A sum of squares for a cluster–Ising model on an infinite stub chain

Each site has a spin ½ with Pauli matrices X, Y, Z, and a string is a product of these. H is the sum of h over all shifts of the site numbers by multiples of 3. Enclose the ground-state energy per cell, e₀, for
  (a) h = −Z₃X₄Z₅Z₆ − 4Z₁X₂ − 3Z₁X₃Z₄ + Z₁Z₂ + Z₁Z₃ + Z₃Z₄
  (b) h = −Z₃X₄Z₅Z₆ − Z₁X₂ − Z₁X₃Z₄ + 3Z₁Z₂ + 3Z₁Z₃ + 3Z₃Z₄

Bounds are rounded outwards (lower ones down, upper ones up). Unless stated otherwise, percentages come from the rounded numbers as printed.

(a) Giving each term its own lowest eigenvalue, e₀ ≥ −11. The aim is to write the energy as a constant plus squares A†A, whose means cannot be negative. H is unchanged by shifts. Average the ground state over them, and write ≃ between operators that then have equal means. In A†A, two strings with real coefficients leave a cross term only if they commute, and a relative factor i reverses that. Take
  A₁ = 5 − 4Z₁X₃Z₄ + 2Z₃Z₄ − Z₃Y₄Z₅Y₆Z₇
    A₁² = 46 − 40Z₁X₃Z₄ + 20Z₃Z₄ − 10Z₃Y₄Z₅Y₆Z₇ − 8Z₁Y₃X₄Z₅Y₆Z₇
  A₂ = 2 − Z₃X₄Z₅Z₆ − Z₄X₆Z₇ + Z₄Z₆
    A₂² = 7 − 4Z₃X₄Z₅Z₆ − 4Z₄X₆Z₇ + 4Z₄Z₆ + 2Z₃Y₄Z₅Y₆Z₇ ≃ 7 − 4Z₃X₄Z₅Z₆ − 4Z₁X₃Z₄ + 4Z₁Z₃ + 2Z₃Y₄Z₅Y₆Z₇
  A₃ = 4Z₁X₃Z₄ − 4Z₁X₃X₅ + Z₁X₃Z₅
    A₃² = 33 − 32Z₄X₅ + 8Z₄Z₅ ≃ 33 − 32Z₁X₂ + 8Z₁Z₂
Let W = 2A₁² + 10A₂² + 5A₃², and compare it with the energy term by term:
operator | coefficient in W | in 40h
Z₃X₄Z₅Z₆ | 10·(−4) = −40 | −40
Z₁X₂ | 5·(−32) = −160 | −160
Z₁X₃Z₄ | 2·(−40) + 10·(−4) = −120 | −120
Z₁Z₂ | 5·8 = 40 | 40
Z₁Z₃ | 10·4 = 40 | 40
Z₃Z₄ | 2·20 = 40 | 40
Z₃Y₄Z₅Y₆Z₇ | 2·(−10) + 10·2 = 0 | 0
Z₁Y₃X₄Z₅Y₆Z₇ | 2·(−8) = −16 | 0
1 | 2·46 + 10·7 + 5·33 = 327 | 0
So 40h ≃ W − 327 + 16Z₁Y₃X₄Z₅Y₆Z₇. As ⟨W⟩ ≥ 0 and no string's mean exceeds 1 in size, e₀ ≥ (−327 − 16)/40 = −8.575.

For an upper bound, start from the uniform mixture with Z₁X₂ = Z₁X₃Z₄ = Z₃X₄Z₅Z₆ = 1, repeated every three sites. With c = cos θ and s = sin θ, U = exp(iθG/2) has U†PU = cP + i·sPG if P anticommutes with G. Apply U, with all its repeats, in turn for
  G = Z₁Y₃, c₁ = 24/25, s₁ = −7/25
  G = Y₃Z₄, c₂ = 24/25, s₂ = −7/25
  G = Y₂, c₃ = 40/41, s₃ = −9/41
Only products of the fixed strings have nonzero means in the starting state, so ⟨Z₃X₄Z₅Z₆⟩ = c₁c₂c₃ = 4608/5125, ⟨Z₁X₂⟩ = c₃ = 40/41, ⟨Z₁X₃Z₄⟩ = c₁c₂ = 576/625, ⟨Z₁Z₂⟩ = s₃ = −9/41, ⟨Z₁Z₃⟩ = c₁s₂ = −168/625, ⟨Z₃Z₄⟩ = s₁c₂ = −168/625. This gives ⟨h⟩ = −4608/5125 − 4·(40/41) − 3·(576/625) − 9/41 − 168/625 − 168/625 ≤ −8.3234.

Hence −8.575 ≤ e₀ ≤ −8.3234, a gap of 3.0% of the trial energy's depth below the spectrum's mean (at 0). A ring of 12 sites gives −8.361 (uncertified). Of the unrounded lower bound's slack in that ring, in shares rounded to add up, the squares in turn hold 34%, 44%, 3%, and the leftover terms 19%.

(b) Term by term, e₀ ≥ −12. Average as before. Take
  A₁ = 6 − Z₃X₄Z₅Z₆ + 6Z₄Z₅ − 2iY₅
    A₁†A₁ = 77 − 12Z₃X₄Z₅Z₆ + 72Z₄Z₅ + 4Z₃X₄X₅Z₆ − 24Z₄X₅ ≃ 77 − 12Z₃X₄Z₅Z₆ + 72Z₁Z₂ + 4Z₃X₄X₅Z₆ − 24Z₁X₂
  A₂ = 4X₃ − 3iZ₁Y₃ − iY₃Z₄ − Z₁Z₄
    A₂†A₂ = 27 + 24Z₁Z₃ + 8Z₃Z₄ − 8Z₁X₃Z₄ + 6Z₁Z₄
  A₃ = 3Z₄X₅ − Z₄Z₅ + 3Z₃X₅ − Z₃Z₅ − Z₃Y₄Y₅Z₆
    A₃² = 21 + 20Z₃Z₄ − 6Z₃X₄Z₅Z₆ − 2Z₃X₄X₅Z₆
Let W = A₁†A₁ + 3A₂†A₂ + 2A₃²:
operator | in W | in 24h
Z₃X₄Z₅Z₆ | −12 + 2·(−6) = −24 | −24
Z₁X₂ | −24 | −24
Z₁X₃Z₄ | 3·(−8) = −24 | −24
Z₁Z₂ | 72 | 72
Z₁Z₃ | 3·24 = 72 | 72
Z₃Z₄ | 3·8 + 2·20 = 64 | 72
Z₃X₄X₅Z₆ | 4 + 2·(−2) = 0 | 0
Z₁Z₄ | 3·6 = 18 | 0
1 | 77 + 3·27 + 2·21 = 200 | 0
So 24h ≃ W − 200 + 8Z₃Z₄ − 18Z₁Z₄. Thus e₀ ≥ (−200 − 8 − 18)/24 = −113/12 ≥ −9.4167.

For an upper bound, start from the uniform mixture with Z₁Z₂ = Z₁Z₃ = Z₃Z₄ = −1, repeated every three sites. Apply U, with all its repeats, in turn for
  G = Y₂, c₁ = 24/25, s₁ = 7/25
  G = Y₃Z₄, c₂ = 40/41, s₂ = 9/41
Then ⟨Z₃X₄Z₅Z₆⟩ = 0, ⟨Z₁X₂⟩ = s₁ = 7/25, ⟨Z₁X₃Z₄⟩ = s₂ = 9/41, ⟨Z₁Z₂⟩ = −c₁ = −24/25, ⟨Z₁Z₃⟩ = ⟨Z₃Z₄⟩ = −c₂ = −40/41. This gives ⟨h⟩ = −7/25 − 9/41 + 3·(−24/25) + 3·(−40/41) + 3·(−40/41) = −9464/1025 ≤ −9.2331.

Hence −9.4167 ≤ e₀ ≤ −9.2331, a gap of 2.0% of the trial energy's depth below the spectrum's mean (at 0). A ring of 12 sites gives −9.303. The squares hold 8%, 27%, 50%, and the leftover terms 15%.